When does a Dirac level dive? Critical couplings of the softened Coulomb field ln(1 + 1/r)

In the continuum in three dimensions (ħ = c = 1, unit mass), the radial Dirac equations are G′ + κG/r = (1 + E − V)F and F′ − κF/r = (1 − E + V)G. Here V = −ζf, with f = ln(1 + 1/r). For κ = −1, 1 and −2, bound the ζ at which the lowest level reaches the lower continuum, E = −1. Errors are relative to that ζ.

Bounds are rounded outwards (lower ones down, upper ones up). Errors come from the printed numbers.

At E = −1, eliminating F leaves the form ∫[(G′ + κG/r)²/(ζf) + (2 − ζf)G²] dr, which is positive until the level dives. Completing the square with any y(r) gives ζ ≥ inf L, where L = (2 + y′ − 2κy/r)/((1 + y²)f). Setting the form to zero for a trial G, with averages in G², gives ζ ≤ (1 + √(1 + PK))/P, with P = ⟨f⟩ and K = ⟨(G′/G + κ/r)²/f⟩. From a simple start, and with coefficients from convex optimization, each step adds the term that does best and can be rounded and proved in interval arithmetic, with near ties going to the shorter formula. A few of the others, picked by rank, are compared with it, using unrounded and uncertified optima. The tables give L at a few radii, the lower bound's error, and the time to round and prove it. Errors are measured from the middle of a validated node count's interval.

Take κ = −1.
1. With y = 0.6, L = (2 + 1.2/r)/(1.36f) ≥ 2.93, tightest at r ≈ 0.43.
2. Adding ln(1 + 5r) removes 94% of the error. That gain would be 99.5% as large with r/(1 + r) and 61% with r/(0.04 + r²). With y = 0.075 + 0.443 ln(1 + 5r), y′ + 2y/r = 0.15/r + 0.443(2 ln(1 + 5r)/r + 5/(1 + 5r)) and L ≥ 3.352, tightest at r ≈ 0.65.
3. Adding r/√(0.25 + r²) removes 79% of the error. That gain would be 109% as large with √r (which couldn't be rounded and proved) and 34% with e^(−r). With y = 0.066 + 0.552 ln(1 + 5r) − 0.175r/√(0.25 + r²), y′ + 2y/r = 0.132/r + 1.104 ln(1 + 5r)/r + 2.76/(1 + 5r) − 0.35(3 + 8r²)/(1 + 4r²)^(3/2) and L ≥ 3.3731, tightest at r ≈ 0.29 and 1.0.
4. Adding r e^(−r) removes 54% of the error. That gain would be 74% as large with √r and 13% with e^(−20r). With y = 0.0675 + 0.553 ln(1 + 5r) − 0.09r/√(0.25 + r²) − 0.2012r e^(−r), y′ + 2y/r = 0.135/r + 0.553(2 ln(1 + 5r)/r + 5/(1 + 5r)) − 0.18(3 + 8r²)/(1 + 4r²)^(3/2) + 0.2012(r − 3)e^(−r) and L ≥ 3.3761, tightest at r ≈ 0.45 and 1.2.
A node count gives 3.37864 < ζ < 3.37865.
step | L(0.08) | L(0.25) | L(0.53) | L(1) | L(2) | error | time
1 | 4.80 | 3.11 | 2.96 | 3.39 | 4.71 | 13% | 7 ms
2 | 3.360 | 3.376 | 3.356 | 3.376 | 3.590 | 0.79% | 30 ms
3 | 3.3792 | 3.3738 | 3.3771 | 3.3732 | 3.4355 | 0.16% | 0.1 s
4 | 3.3810 | 3.3791 | 3.3764 | 3.3766 | 3.3895 | 0.075% | 0.3 s
G = r e^(−2.2r) has P ≈ 1.05372 and K = ⟨2.2²/f⟩ ≈ 5.30647, so ζ ≤ 3.3856 (0.21%).

Take κ = 1.
1. With y = −0.6, L = (2 + 1.2/r)/(1.36f) ≥ 2.93, tightest at r ≈ 0.43.
2. Adding 1/√r removes 92% of the error. That gain would be 97% as large with r/(0.2 + r). With y = 0.97 − 1.103/√r, y′ − 2y/r = −1.94/r + 2.7575/r^(3/2) and L ≥ 3.953, tightest at r ≈ 0.12 and 0.77.
3. Adding r e^(−2r) removes 81% of the error. That gain would be 88% as large with e^(−5r). With y = 1.15 − 1.122/√r − 0.743r e^(−2r), y′ − 2y/r = −2.3/r + 2.805/r^(3/2) + 0.743(1 + 2r)e^(−2r) and L ≥ 4.025, tightest at r ≈ 0.19 and 1.1.
A node count gives 4.04181 < ζ < 4.04182.
step | L(0.07) | L(0.23) | L(0.51) | L(1) | L(2) | error | time
1 | 5.16 | 3.17 | 2.95 | 3.39 | 4.71 | 28% | 8 ms
2 | 4.021 | 3.999 | 3.995 | 3.994 | 4.772 | 2.2% | 50 ms
3 | 4.107 | 4.026 | 4.028 | 4.028 | 4.249 | 0.42% | 0.1 s
G = r² e^(−3.1r) has P ≈ 0.890980 and K = ⟨(3/r − 3.1)²/f⟩ ≈ 6.69781, so ζ ≤ 4.085 (1.1%). G = r³ e^(−7.7√r) has P ≈ 0.868197 and K = ⟨(4/r − 3.85/√r)²/f⟩ ≈ 6.12176, so ζ ≤ 4.0463 (0.11%).

Take κ = −2.
1. With y = 0.7, L = (2 + 2.8/r)/(1.49f) ≥ 4.53, tightest at r ≈ 0.71.
2. Adding ln(1 + 2r) removes 98% of the error. That gain would be 98% as large with 1/(2 + r). With y = 0.17 + 0.579 ln(1 + 2r), y′ + 4y/r = 0.68/r + 1.158(2 ln(1 + 2r)/r + 1/(1 + 2r)) and L ≥ 4.9056, tightest at r ≈ 0.43 and 1.1.
3. Adding r/(4 + r²) removes 49% of the error. That gain would be 95% as large with e^(−10r). With y = 0.159 + 0.65 ln(1 + 2r) − 0.321r/(4 + r²), y′ + 4y/r = 0.636/r + 2.6 ln(1 + 2r)/r + 1.3/(1 + 2r) − 0.321(20 + 3r²)/(4 + r²)² and L ≥ 4.9097, tightest at r ≈ 0.47 and 2.0.
A node count gives 4.91397 < ζ < 4.91398.
step | L(0.2) | L(0.43) | L(0.77) | L(1.3) | L(2) | error | time
1 | 5.99 | 4.75 | 4.54 | 4.89 | 5.63 | 7.8% | 10 ms
2 | 4.9864 | 4.9057 | 4.9079 | 4.9072 | 4.9405 | 0.17% | 50 ms
3 | 4.9780 | 4.9100 | 4.9105 | 4.9101 | 4.9098 | 0.087% | 90 ms
G = r² e^(−2.8r) has P ≈ 0.833730 and K = ⟨2.8²/f⟩ ≈ 10.3836, so ζ ≤ 4.927 (0.27%). G = r^(7/2) e^(−8.6√r) has P ≈ 0.833264 and K = ⟨(1.5/r − 4.3/√r)²/f⟩ ≈ 10.3100, so ζ ≤ 4.9168 (0.057%).

The local and trial bounds alone prove that κ = −1 dives before κ = 1, and prove that κ = 1 dives before κ = −2.